A ladder of bounds on the lowest ¹Σ⁺, ³Σ⁺ and ³Π levels of OB¹¹⁺ at R = 0.5 bohr

Two electrons move in the continuum around fixed nuclei: O and B are a distance R apart, where R = 0.5. In atomic units Ĥ = h₁ + h₂ + 1/r₁₂, with h = −∇²/2 − 8/r_O − 5/r_B. Energies omit the nuclear repulsion, 40/0.5 = 80. The point group is C∞v, of whose rotations about the z axis only multiples of 45° are used to sort the states. In each of the sectors ¹Σ⁺ (totally symmetric), ³Σ⁺ and ³Π (transforming like x), the levels are E₀ ≤ E₁ ≤ …, with each multiplet counted once. Enclose E₀.

Bounds are rounded outwards (lower ones and ρ down, upper ones up). Percentage gaps come from the printed numbers.

The simplest bound unites the centres. With the hydrogen-like g_A = −∇²/2 − 13/r_A, h = (8/13)g_O + (5/13)g_B, so dropping the repulsion and filling each g's shells gives at least −169 for singlets (1s²) and −105.625 for triplets (1s 2s). The states of h below −6.6 are counted by the eigenvalues above 1 of its Birman–Schwinger kernel. Expanding that in 1300 Sturmians, with a bound on the rest, shows that eigenvalue number 15 is at most 0.959, so there are only 14: 6×σ + 3×π + δ. Gaussian orbitals |i⟩ approximate those, and 3×σ + 2×π more, marked °, allow for correlation. Bounds on their residuals prove h ≥ Σ eᵢ|i⟩⟨i| − 6.6(1 − P), where P projects on all 21. These are the main ones used below, with their radius about the centre of charge, their mean inverse distance from each kind of centre (which shows where they sit) and their e:

orbital | √⟨r²⟩ | ⟨1/r_O⟩ | ⟨1/r_B⟩ | e
1σ | 0.276 | 7.79 | 2.21 | −42.362
2σ | 0.406 | 2.61 | 5.34 | −26.507
1π | 0.554 | 2.29 | 1.89 | −16.228
3σ | 0.752 | 2.19 | 1.31 | −13.869
4σ | 0.70 | 1.96 | 2.07 | −11.094
5σ | 0.98 | 1.29 | 1.70 | −10.221
2π | 0.85 | 1.48 | 1.53 | −9.678
3π | 1.2 | 1.14 | 1.01 | −7.884
4π° | 0.69 | 2.51 | 2.67 | −3.207

¹Σ⁺ has 9·10/2 (σ⊗σ) + 5·6/2 (π⊗π) + 1·2/2 (δ⊗δ) = 61 configurations. ³Σ⁺ has 9·8/2 (σ⊗σ) + 5·4/2 (π⊗π) = 46 configurations. ³Π has 9·5 (σ⊗π) + 5·1 (π⊗δ) = 50 configurations. Without repulsion a configuration has its bare energy, the sum of its e. A state with an electron outside P is only known to lie above −42.362 − 6.6 = −48.962, a ceiling on every bound from these orbitals. Bazley's projection restores part of the repulsion: by Cauchy–Schwarz, 1/r₁₂ is at least the operator that is (Q r₁₂ Q)⁻¹ on a set Q of configurations and 0 elsewhere, so that replacement lowers every level.

Alone in Q, a configuration is lifted by 1/⟨r₁₂⟩, which is less than its true ⟨1/r₁₂⟩, while the others stay at their bare energies. The lowest few are:

sector | configuration | bare | ⟨r₁₂⟩ | bare + 1/⟨r₁₂⟩ | ⟨1/r₁₂⟩
¹Σ⁺ | (1σ)² | −42.362 − 42.362 = −84.724 | 0.2842 | −81.21 | 4.84
¹Σ⁺ | 1σ 2σ | −42.362 − 26.507 = −68.869 | 0.4940 | −66.84 | 2.73
¹Σ⁺ | 1σ 3σ | −42.362 − 13.869 = −56.231 | 0.6700 | −54.74 | 2.08
¹Σ⁺ | 1σ 4σ | −42.362 − 11.094 = −53.456 | 0.7016 | −52.03 | 1.96
³Σ⁺ | 1σ 2σ | −42.362 − 26.507 = −68.869 | 0.5570 | −67.07 | 2.03
³Σ⁺ | 1σ 3σ | −42.362 − 13.869 = −56.231 | 0.6876 | −54.78 | 1.72
³Σ⁺ | 1σ 4σ | −42.362 − 11.094 = −53.456 | 0.7160 | −52.06 | 1.72
³Σ⁺ | 1σ 5σ | −42.362 − 10.221 = −52.583 | 1.011 | −51.59 | 1.17
³Π | 1σ 1π | −42.362 − 16.228 = −58.590 | 0.5836 | −56.88 | 2.03
³Π | 1σ 2π | −42.362 − 9.678 = −52.040 | 0.8463 | −50.86 | 1.42
³Π | 1σ 3π | −42.362 − 7.884 = −50.246 | 1.167 | −49.39 | 1.07
³Π | 1σ 4π° | −42.362 − 3.207 = −45.569 | 0.6534 | −44.04 | 2.13

With Q made of all configurations of the lowest orbitals (9.8 s in all), each sector's first two levels are bounded as follows:

orbitals | size of Q in ¹Σ⁺ | E₀ ≥ | E₁ ≥ | size of Q in ³Σ⁺ | E₀ ≥ | E₁ ≥ | size of Q in ³Π | E₀ ≥ | E₁ ≥
1 | 1 | −81.205 | −68.869 | 0 | −68.869 | −56.231 | 0 | −58.590 | −52.040
2 | 3 | −81.079 | −66.716 | 1 | −67.074 | −56.231 | 0 | −58.590 | −52.040
4 | 4 | −81.065 | −66.714 | 1 | −67.074 | −56.231 | 2 | −56.875 | −52.040
5 | 7 | −80.988 | −66.703 | 3 | −67.053 | −54.768 | 3 | −56.860 | −52.040
7 | 16 | −80.957 | −66.617 | 10 | −67.009 | −54.753 | 5 | −56.859 | −52.040
14 | 28 | −80.929 | −66.610 | 18 | −67.001 | −54.701 | 21 | −56.781 | −50.835
17 | 39 | −80.867 | −66.518 | 27 | −66.955 | −54.692 | 32 | −56.768 | −50.735
21 | 61 | −80.514 | −66.356 | 46 | −66.889 | −54.583 | 50 | −56.659 | −50.722

For a normalized ψ of K symmetrized correlated Gaussians, λ = ⟨Ĥ⟩ is an upper bound and r = (Ĥ − λ)ψ is the residual. If λ < ρ ≤ E₁, then (Ĥ − E₀)(Ĥ − ρ) ≥ 0, which gives Temple's E₀ ≥ λ − ‖r‖²/(ρ − λ). Even with half its kinetic energy, h is certified to stay above −78. So with T the electrons' kinetic energy and any s > 0, Ĥ + c ≥ (T + s)/2 for c = 156 + s/2. Dividing the product by Ĥ + c discounts the residual's short wavelengths, and gives the weighted bound E₀ ≥ λ − μ(ρ + c)/(ρ − λ) for a certified μ ≥ 2⟨r|(T + s)⁻¹|r⟩. Both norms are rounded up far enough to cover the rounding of λ.

¹Σ⁺ has ρ = −66.36, s = 50 and c = 181:

K | λ | ‖r‖² | μ | Temple's bound | weighted bound | seconds
4 | −79.352 | 1340 | 1.23 | −182.5 | −90.206 | 0.2
8 | −79.902 | 692 | 0.282 | −131.1 | −82.290 | 0.4
16 | −80.023 | 420 | 0.0577 | −110.8 | −80.508 | 0.8
32 | −80.0453 | 182 | 0.00709 | −93.4 | −80.1047 | 1.9
64 | −80.04785 | 62.2 | 0.000550 | −84.60 | −80.05246 | 4.6
128 | −80.048042 | 27.2 | 3.99×10⁻⁵ | −82.04 | −80.048377 | 13
256 | −80.0480539 | 15.8 | 6.47×10⁻⁶ | −81.21 | −80.0481081 | 44

In the last row ρ − λ = 13.6880539, so the weighted bound subtracts 6.47×10⁻⁶·114.64/13.6880539 ≤ 0.0000542.

³Σ⁺ has ρ = −54.59, s = 50 and c = 181:

K | λ | ‖r‖² | μ | Temple's bound | weighted bound | seconds
4 | −66.059 | 1080 | 1.25 | −160.3 | −79.837 | 0.2
8 | −66.613 | 703 | 0.397 | −125.1 | −70.788 | 0.4
16 | −66.798 | 487 | 0.113 | −106.7 | −67.969 | 0.9
32 | −66.843 | 145 | 0.0125 | −78.7 | −66.972 | 1.9
64 | −66.8482 | 55.2 | 0.00106 | −71.36 | −66.8592 | 4.8
128 | −66.848657 | 22.2 | 7.76×10⁻⁵ | −68.66 | −66.849458 | 13
256 | −66.848682 | 13.9 | 1.41×10⁻⁵ | −67.99 | −66.848828 | 45

In the last row ρ − λ = 12.258682, so the weighted bound subtracts 1.41×10⁻⁵·126.41/12.258682 ≤ 0.000146.

³Π has ρ = −50.73, s = 50 and c = 181 (its Gaussians also reach ³Φ, which Bazley's bound puts above −48.962):

K | λ | ‖r‖² | μ | Temple's bound | weighted bound | seconds
4 | −56.039 | 813 | 0.776 | −209.2 | −75.081 | 0.3
8 | −56.458 | 505 | 0.250 | −144.7 | −62.144 | 0.7
16 | −56.573 | 279 | 0.0580 | −104.4 | −57.867 | 1.6
32 | −56.598 | 115 | 0.00744 | −76.2 | −56.764 | 3.2
64 | −56.6010 | 43.3 | 0.00120 | −63.98 | −56.6277 | 7.2
128 | −56.60153 | 18.2 | 0.000196 | −59.71 | −56.60588 | 19
256 | −56.60159 | 16.2 | 5.11×10⁻⁵ | −59.37 | −56.60273 | 64

In the last row ρ − λ = 5.87159, so the weighted bound subtracts 5.11×10⁻⁵·130.27/5.87159 ≤ 0.00114.

Here are the lower bounds together. In brackets is each one's gap to the best upper bound, relative to the ionization energy (the ion's ground energy, from a separate trial function, less this level's upper bound: −42.356 + 80.048 = 37.692 for ¹Σ⁺, −42.356 + 66.848 = 24.492 for ³Σ⁺, −42.356 + 56.601 = 14.245 for ³Π).

method | ¹Σ⁺ | ³Σ⁺ | ³Π
united centres | −169 (236%) | −105.625 (158%) | −105.625 (344%)
bare | −84.724 (12%) | −68.869 (8.2%) | −58.590 (14%)
Bazley, one configuration | −81.205 (3.1%) | −67.074 (0.92%) | −56.877 (1.9%)
Bazley, 21 orbitals | −80.514 (1.2%) | −66.889 (0.16%) | −56.659 (0.40%)
Temple | −81.21 (3.1%) | −67.99 (4.7%) | −59.37 (19%)
weighted | −80.0481081 (0.00014%) | −66.848828 (0.00060%) | −56.60273 (0.0080%)
E₀ ∈ | [−80.0481081, −80.0480539] | [−66.848828, −66.848682] | [−56.60273, −56.60159]

³Σ⁺ − ¹Σ⁺ is in [13.1992259, 13.1994261], and the first row whose bound on ³Σ⁺ proves that order is "bare". ³Π − ¹Σ⁺ is in [23.4453239, 23.4465181], and the first row whose bound on ³Π proves that order is "bare". Adding 80 for the centres puts ¹Σ⁺ above −0.049, at least 59.048 above separated ground-state O⁶⁺ + B⁵⁺ (at most −(8 − 5/16)² ≤ −59.097, by a screened 1s² trial function). Adding 80 for the centres puts ³Σ⁺ above 13.151, at least 57.651 above separated ground-state O⁷⁺ + B⁴⁺ (−32 − 25/2 = −44.5). The lowest triplet is ³Σ⁺, as the same methods give ³Π ≥ −56.60273, ³Δ ≥ −49.850 and at least −48.962 in every other sector. The last trial functions have these means, which are not bounds (Σ runs over the electrons, and equivalent centres are averaged):

state | kinetic energy | r₁₂ | 1/r₁₂ | Σ1/r_O | Σ1/r_B
¹Σ⁺ | 56.887 | 0.306 | 4.485 | 14.836 | 4.547
³Σ⁺ | 51.393 | 0.567 | 1.988 | 10.329 | 7.519
³Π | 40.980 | 0.613 | 1.932 | 9.897 | 4.068